Stability against breakup of charges (−1, −2, −3, +6) of masses (10, 10, 10, 1)

Four point charges move in continuous three-dimensional space, with H = Σ pᵢ²/2mᵢ + Σᵢ<ⱼ qᵢqⱼ/rᵢⱼ and ħ = 1. Particles 1 to 4 have charges −1, −2, −3, +6 and masses 10, 10, 10, 1. E is the bottom of the spectrum, at zero total momentum. Labels such as 14 name groups of particles. Is there a bound state, and by how much?

All bounds are rounded outwards (lower ones down, upper ones up). Percentages come from the printed numbers and, except the first trial function's, are rounded down.

By the HVZ theorem the continuum starts at the lowest breakup into two fragments. A trial energy proves binding only against lower bounds on those. A fragment with no attraction counts as 0, and a pair with attraction −g/r and ν = 1/mᵢ + 1/mⱼ has −g²/(2ν). Triples are bounded below by a verified local energy (Barta) or by their pairs. Upper bounds come from Gaussians or from their own breakups. Rounded outwards:
14: g = 6, ν = 1.1, energy [−16.364, −16.363]
24: g = 12, ν = 1.1, energy [−65.455, −65.454]
34: g = 18, ν = 1.1, energy [−147.273, −147.272]
124: [−84.642, −84.488], at least 29% below its pair 24
134: [−161.406, −161.019], at least 9.3% below its pair 34
234: [−192.536, −192.138], at least 30% below its pair 34

The breakups are:
fragments | their charges | energy
234 + 1 | +1, −1 | [−192.536, −192.138]
134 + 2 | +2, −2 | [−161.406, −161.019]
12 + 34 | −3, +3 | [−147.273, −147.272]
124 + 3 | +3, −3 | [−84.642, −84.488]
13 + 24 | −4, +4 | [−65.455, −65.454]
14 + 23 | +5, −5 | [−16.364, −16.363]
123 + 4 | −6, +6 | 0
The lowest is 234 + 1. If the lowest breakup has oppositely charged fragments, their 1/r tail binds them. Here every breakup is of that type. So the system is bound whatever a trial function gives.

A first trial function is exp(−Σ aᵢⱼrᵢⱼ²), with a₁₄ = 0.27, a₂₄ = 12, a₃₄ = 73 and the rest zero. Its kinetic energy is (3/2)Σaν ≈ (3/2)(0.27 × 1.1 + 12 × 1.1 + 73 × 1.1) ≈ 140.7. Each ⟨1/r⟩ is √(8/(πΩ)), where Ω is the pair's resistance in a network of conductances aᵢⱼ: Ω₁₂ = 3.787, Ω₁₃ = 3.717, Ω₁₄ = 3.704, Ω₂₃ = 0.09703, Ω₂₄ = 0.08333, Ω₃₄ = 0.01370. The potential energy is 2 × 0.8200 + 3 × 0.8277 − 6 × 0.8292 + 6 × 5.123 − 12 × 5.528 − 18 × 13.63 ≈ −281.8. The total, about −141.1, is 27% short of −192.536.

Sums of such Gaussians, with every aᵢⱼ locally optimized as a random search adds terms, under a growing cap on their widths, give in ball arithmetic the upper bounds U. Margins are relative, and rounded down.
Gaussians | U | margin below −192.536 | below −192.138 (no proof) | seconds
1 | −162.9 | −15.4% | −15.3% | 0.01
3 | −187.1 | −2.83% | −2.63% | 0.05
8 | −193.7 | 0.604% | 0.812% | 0.2
20 | −194.814 | 1.18% | 1.39% | 0.9
60 | −195.102 | 1.33% | 1.54% | 2.5
200 | −195.129 | 1.34% | 1.55% | 10

U first passes −192.536 with eight Gaussians. The system is bound, by at least 2.59. A separate splitting of H into triples gives E ≥ −201.73, so the binding energy is at most 9.60.

In the last trial state (⟨1/r⟩ is rounded so as to raise the energy, and ⟨r⟩ is uncertified):
pairs | qᵢqⱼ | ⟨1/r⟩ | ⟨r⟩ | ⟨r⟩ of the pair alone
12 | +2 | 4.7700 | 0.277 | –
13 | +3 | 5.1309 | 0.266 | –
14 | −6 | 5.2107 | 0.272 | 0.275
23 | +6 | 10.468 | 0.118 | –
24 | −12 | 11.871 | 0.120 | 0.138
34 | −18 | 16.904 | 0.0872 | 0.0917